TM gap above band 3 of a hexagonal photonic crystal of round rods, with plane group p3

Light in the plane of an infinite crystal obeys −∇²E = (2πν)² εE, for the field perpendicular to the plane, where ν is 1 over the vacuum wavelength. The cell is spanned by two unit vectors 120° apart. With centres in fractional coordinates, ε = 12 in discs of radius 0.04 centred at (0.1, 0.65), (0.35, 0.45) and (0.55, 0.9); ε = 12 in discs of radius 0.06 centred at (0, 1/3), (1/3, 0) and (2/3, 2/3); and ε = 1 elsewhere. Bound max ν₃(k) and min ν₄(k) over the Brillouin zone.

Bounds, including that on |k|, are rounded outwards (lower ones down, upper ones up). So are the percentages that bound gap/midgap, which come from the printed bounds on ν.

Wave vectors are listed in the reciprocal basis, so exp(2πi G·r) is periodic for integers G = (h, j), and |G|² = (4/3)[h² + hj + j²]. The discs fill f = 3×π×0.04²/(√3/2) ≈ 0.01741 and 3×π×0.06²/(√3/2) ≈ 0.03918 of the cell. So ε has mean 1.622 and Fourier coefficients 11 × Σ f F S, where F = 2J₁(x)/x at x = 2π|G| × radius, and S is the mean of exp(−2πi G·r) over the centres. These are the first few, with each entry calculated from unrounded values:

G | G² | x | F | S | coefficient
(1, 0) | 4/3 | 0.29, 0.44 | 0.990, 0.976 | −0.243 − 0.363i, 0 | −0.046 − 0.069i
(1, 1) | 4 | 0.50, 0.75 | 0.969, 0.931 | −0.214 + 0.547i, −0.5 − 0.866i | −0.240 − 0.246i
(2, 0) | 16/3 | 0.58, 0.87 | 0.958, 0.908 | 0.270 − 0.196i, 0 | 0.050 − 0.036i
(1, 2) | 28/3 | 0.77, 1.15 | 0.928, 0.843 | −0.466 − 0.799i, 0 | −0.083 − 0.142i
(2, 1) | 28/3 | 0.77, 1.15 | 0.928, 0.843 | 0.725, 0 | 0.129
(3, 0) | 12 | 0.87, 1.31 | 0.908, 0.801 | 0.018 − 0.150i, 1 | 0.349 − 0.026i
(2, 2) | 16 | 1.01, 1.51 | 0.879, 0.741 | −0.333 + 0.392i, −0.5 + 0.866i | −0.216 + 0.343i

Write [g] for a function's matrix in the kept plane waves. Ritz's method, with [ε], gives upper bounds. By Cauchy–Schwarz, multiplication by a positive g is at least the operator that is [1/g]⁻¹ on those waves and 0 on the rest. Apply that to g = c − ε, with a constant c > 12. The omitted waves then decouple and see ε = c. So replacing [ε] by c − [1/g]⁻¹ gives lower bounds, so long as each omitted wave has |k + G|² ≥ cν².

Symmetry and time reversal leave 1/6 of the zone, a triangle with corners Γ = (0, 0), K′ = (2/3, −1/3) and K = (1/3, 1/3). There |k| ≤ 0.667, so c = (least omitted |G| − 0.667)²/0.96², rounded down, serves up to ν = 0.96. Where a coarse search puts the edges:

waves | next G² | c | ν₃ at Γ | ν₄ at M = (1/2, 0) | time
13 | 16/3 | 2.92 | ≤ 0.759, no lower bound | ≤ 0.878, no lower bound | 4 ms
43 | 52/3 | 13.2 | [0.511, 0.714] | [0.604, 0.853] | 13 ms
121 | 48 | 42.5 | [0.674, 0.691] | [0.813, 0.839] | 54 ms
349 | 388/3 | 124 | [0.6856, 0.6887] | [0.8294, 0.8325] | 0.8 s

With 349 waves, the symmetry points and corners have:

k | vacuum ν² | ν₃ | ν₄
Γ | 0, 4/3 (×6) | [0.685, 0.689] | [0.882, 0.887]
M = (1/2, 0) | 1/3 (×2), 1 (×2) | [0.645, 0.649] | [0.829, 0.833]
K′ | 4/9 (×3), 16/9 (×3) | [0.510, 0.512] | [0.888, 0.893]

The quadratic form is convex in k. So on a triangle, the top Ritz value in the centre's three lowest states is greatest at a corner, and bounds ν₃ from above. Five triangles give ν₃ ≤ 0.7290:

corners | its ν there
Γ, (1/3, −1/6), (1/6, 1/6) | 0.7290, 0.6741, 0.6741
(1/6, 1/6), (1/3, −1/6), (1/3, 1/12) | 0.6568, 0.6917, 0.6478
(1/6, 1/6), (1/3, 1/12), K | 0.6402, 0.6526, 0.5241
(1/3, −1/6), (1/2, 0), K | 0.7194, 0.6553, 0.6051
(1/3, −1/6), K′, (1/2, 0) | 0.6457, 0.5289, 0.6862

For ν₄, take the lower-bound form, replace it by its tangent in k at the centre, and add a large penalty, of rank three, on its own three lowest states there. The least eigenvalue is then at most ν₄², and concave in k, so it's least at a corner. Five triangles give ν₄ ≥ 0.7925, as the worst cell keeps the better bound that the same test gave on a larger cell, from which it was cut:

corners | its ν there | bound kept from a larger cell
Γ, (1/3, −1/6), K | 0.8292, 0.8033, 0.7970 | –
(1/3, −1/6), (1/2, −1/4), (1/2, 0) | 0.8570, 0.8703, 0.7969 | –
(1/3, −1/6), (1/2, 0), (1/3, 1/12) | 0.8411, 0.8209, 0.8221 | –
(1/3, 1/12), (1/2, 0), K | 0.8368, 0.8025, 0.8740 | –
(1/2, −1/4), K′, (1/2, 0) | 0.8726, 0.8825, 0.7864 | 0.7925 on (1/3, −1/6), K′, (1/2, 0)

Now bisect the worst cell repeatedly, each half keeping its parent's bound if that is better.

triangles | max ν₃ ≤ | min ν₄ ≥ | gap/midgap ≥ | time
1 + 1 | 0.8039 | 0.7566 | not proved | 0.4 s
5 + 5 | 0.7290 | 0.7925 | 8.3% | 2.2 s
20 + 20 | 0.6888 | 0.8210 | 17.5% | 9.1 s
20 + 80 | 0.6888 | 0.8293 | 18.5% | 29 s

So 0.6888 < ν < 0.8293 has no TM mode. Conversely ν₃ ≥ 0.6856 at Γ and ν₄ ≤ 0.8325 at M = (1/2, 0), which encloses both edges and limits the ratio to 19.4%. Before rounding, the cutoff's uncertainty in those two levels makes up nearly all of the enclosures' combined width. Those two Ritz states hold 77% and 47% of their electric energy where ε = 12.

TE modes fill this gap: band 2 runs from below 0.555 at M = (1/2, 0) to above 0.959 at Γ.

With 151 waves and other sizes:

radius | max ν₃ | min ν₄
0.025, 0.045 | [0.779, 0.812] | [0.915, 0.939]
0.035, 0.055 | [0.704, 0.727] | [0.844, 0.874]
0.045, 0.065 | [0.641, 0.658] | [0.773, 0.799]
0.055, 0.075 | [0.589, 0.603] | [0.709, 0.728]

Raising ε anywhere lowers every frequency, so 0.727 < ν < 0.773 stays free of TM modes even if each radius errs independently by up to 0.005.